Bazley's bounds for two particles on a 4-sphere, with inverse-quartic repulsion

Two spin-½ fermions on the surface of a 4-sphere in ℝ⁵ have H = −½(∇₁² + ∇₂²) + V, with V = 50/r⁴ along the chord r, for unit radius. E is the second level of symmetry ³Dᵉ, whose states are functions of r times x₁y₁ − x₂y₂.

Bounds are rounded outwards (lower ones down, upper ones up). Gaps come from the printed numbers.

Write the state as f(r) times the free state with orbital momenta 0 and 2. On f, H = 5 + K + V, and means ⟨…⟩ have the weight r⁵(4 − r²)² on [0, 2]. Here Krᵏ = ¼k(k + 10) rᵏ − k(k + 4) rᵏ⁻², so Kr² = −12 + 6r². ⟨Krᵏ⟩ = 0 gives ⟨r⁻⁴⟩ = 5/8, ⟨r⁻²⟩ = 5/8, ⟨r²⟩ = 2, ⟨r⁴⟩ = 32/7, ⟨r⁶⟩ = 80/7 and ⟨r⁸⟩ = 640/21.

K has eigenfunctions f₀ = 1 and f₁ = 1 − (1/2)r², at 0 and 6, and ⟨f₁²⟩ = ⟨1 − r² + (1/4)r⁴⟩ = 1 − 2 + 8/7 = 1/7. If P projects on the first n, Schwarz's inequality gives Bazley's V ≥ P(PV⁻¹P)⁻¹P. K plus this smaller operator is an n × n matrix with all other levels untouched, so its levels are lower bounds. V⁻¹ = r⁴/50 needs
⟨f₀|r⁴|f₀⟩ = ⟨r⁴⟩ = 32/7
⟨f₀|r⁴|f₁⟩ = ⟨r⁴ − (1/2)r⁶⟩ = 32/7 − 40/7 = −8/7
⟨f₁|r⁴|f₁⟩ = ⟨r⁴ − r⁶ + (1/4)r⁸⟩ = 32/7 − 80/7 + 160/21 = 16/21.
Normalized, V⁻¹ ≈ [[0.09143, −0.06047], [−0.06047, 0.1067]], which is inverted before rounding.
For n = 2, inverting and adding K gives [[17.500, 9.922], [9.922, 21.000]], with second eigenvalue 19.25 + √(1.75² + 9.922²) ≈ 29.325. Merging all its eigenvalues, 9.175 and 29.325, with the untouched 14, 24, … leaves E − 5 ≥ 14.000.

From above, ⟨1/r⁴ − (1/2)/r²⟩ = 5/8 − 5/16 = 5/16 and ⟨1/r⁴ − 1/r² + 1/4⟩ = 5/8 − 5/8 + 1/4 = 1/4 give the Ritz matrix [[31.250, 41.340], [41.340, 93.500]], with second eigenvalue 62.375 + √(31.125² + 41.340²) ≈ 114.122. Here are the bounds on E − 5, with gaps relative to V's shift of this level, about 14.8.
n | lower | upper | gap
2 | 14.000 | 114.122 | 677%
3 | 20.268 | 27.230 | 47%
4 | 20.799 | 20.891 | 0.62%
8 | 20.805902 | 20.805983 | 0.00055%
16 | 20.805931666 | 20.805931704 | 2.6×10⁻⁷%
32 | 20.80593167145 | 20.80593167146 | 6.8×10⁻¹¹%
Altogether 25.80593167145 ≤ E ≤ 25.80593167146.